The best order of 7 unequal ions in a linear harmonic trap

7 classical particles move on the x axis: 4 of kind A (charge q = 1, trap energy 0.5x² + 0.1x), 2 of kind B (charge q = 3, trap energy 1.5x² − 0.3x) and 1 of kind C (charge q = 4, trap energy 2x²). A pair at distance r adds qq′/r. Find the order in the ground state, and enclose its energy E₀.

Bounds, including the cost of other orders, are rounded outwards (lower ones down, upper ones up), and the closest rival's energy down and its slack up. Percentages come from the printed bounds.

In a fixed order each pair energy is convex in x′ − x, so it lies above its tangent at trial positions, a constant force qq′/r². The particles then decouple. With G the net force on one from the others and the linear term, minimizing kx²/2 − Gx, where k = q, gives E ≥ E_trial − Σ (kx − G)²/(2k) for that whole order. Take AAAACBB at −3.31, −2.55, −1.91, −1.3, −0.3, 1.06, 2.43. For each later particle, a row gives the distance, the pair energy and the force on that particle.
A₁ | 0.76, 1.31579, 1.731 | 1.4, 0.71429, 0.51 | 2.01, 0.49751, 0.248 | 3.01, 1.3289, 0.441 | 4.37, 0.6865, 0.157 | 5.74, 0.52265, 0.091
A₂ | 0.64, 1.5625, 2.441 | 1.25, 0.8, 0.64 | 2.25, 1.77778, 0.79 | 3.61, 0.83102, 0.23 | 4.98, 0.60241, 0.121
A₃ | 0.61, 1.63934, 2.687 | 1.61, 2.48447, 1.543 | 2.97, 1.0101, 0.34 | 4.34, 0.69124, 0.159
A₄ | 1, 4, 4 | 2.36, 1.27119, 0.539 | 3.73, 0.80429, 0.216
C₅ | 1.36, 8.82353, 6.488 | 2.73, 4.3956, 1.61
B₆ | 1.37, 6.56934, 4.795
particle | G | kx | slack
A₁ | −3.278 | −3.31 | 0.00051
A₂ | −2.591 | −2.55 | 0.00084
A₃ | −1.878 | −1.91 | 0.00051
A₄ | −1.28 | −1.3 | 0.00020
C₅ | −1.324 | −1.2 | 0.0019
B₆ | 3.259 | 3.18 | 0.0010
B₇ | 7.292 | 7.29 | 6.7×10⁻⁷
The rows' pair energies sum to 5.06564 + 5.57371 + 5.82515 + 6.07548 + 13.21913 + 6.56934, and the trap adds 20.16710. The minimum for AAAACBB is therefore in [62.4905, 62.4956].

trial for AAAACBB | lower | upper | gap/E₀
equal spacing 1 from −3.8, matched to the equilibrium | 39 | 68 | 46%
equilibrium rounded to 0.1 | 61.81 | 62.55 | 1.2%
equilibrium rounded to 0.01 | 62.4905 | 62.4956 | 0.0082%
equilibrium rounded to 0.001 | 62.495082 | 62.495140 | 9.3×10⁻⁵%

The closest rival, AAACBBA, taken at −3.24, −2.46, −1.79, −0.74, 0.62, 1.9, 3.05, has the unbalanced forces 0.041, −0.083, −0.014, 0.092, −0.039, 0.038, 0.006, so it can't go below its energy less its slack, 62.5408 − 0.0060 = 62.5348. Certifying all 105 orders at their equilibria, in interval arithmetic, took 0.2 s. The table has the lowest 14 and the highest two.
rank | order | spacings | E, at least
1 | AAAACBB | 0.76, 0.64, 0.61, 1.00, 1.37, 1.37 | 62.495133
2 | AAACBBA | 0.77, 0.67, 1.06, 1.36, 1.28, 1.15 | 62.5402
3 | AAACABB | 0.77, 0.67, 1.04, 0.98, 0.89, 1.35 | 62.662
4 | AAACBAB | 0.77, 0.67, 1.05, 1.34, 0.90, 0.99 | 62.805
5 | AACABBA | 0.80, 1.14, 0.99, 0.88, 1.27, 1.15 | 62.922
6 | AAABCBA | 0.77, 0.66, 0.93, 1.33, 1.43, 1.16 | 63.004
7 | AAAABCB | 0.75, 0.64, 0.60, 0.88, 1.33, 1.52 | 63.086
8 | AACBBAA | 0.81, 1.16, 1.37, 1.23, 0.97, 0.77 | 63.140
9 | AACBABA | 0.81, 1.15, 1.35, 0.87, 0.92, 1.14 | 63.160
10 | AACAABB | 0.80, 1.14, 0.95, 0.57, 0.86, 1.34 | 63.193
11 | AACABAB | 0.80, 1.14, 0.98, 0.87, 0.89, 0.98 | 63.203
12 | AAABCAB | 0.77, 0.66, 0.93, 1.32, 1.03, 1.00 | 63.222
13 | AAABACB | 0.76, 0.66, 0.92, 0.86, 0.98, 1.51 | 63.334
14 | AABACBA | 0.79, 1.01, 0.88, 0.98, 1.42, 1.16 | 63.397
104 | BABAAAC | 0.94, 0.88, 0.79, 0.53, 0.55, 1.00 | 67.27
105 | BBAAAAC | 1.30, 0.79, 0.52, 0.52, 0.54, 0.99 | 67.87
The first equilibrium's energy is at most 62.495134. So 62.495133 ≤ E₀ ≤ 62.495134, and the ground state is AAAACBB. Any other order costs at least 0.045 more, about 0.072% of E₀.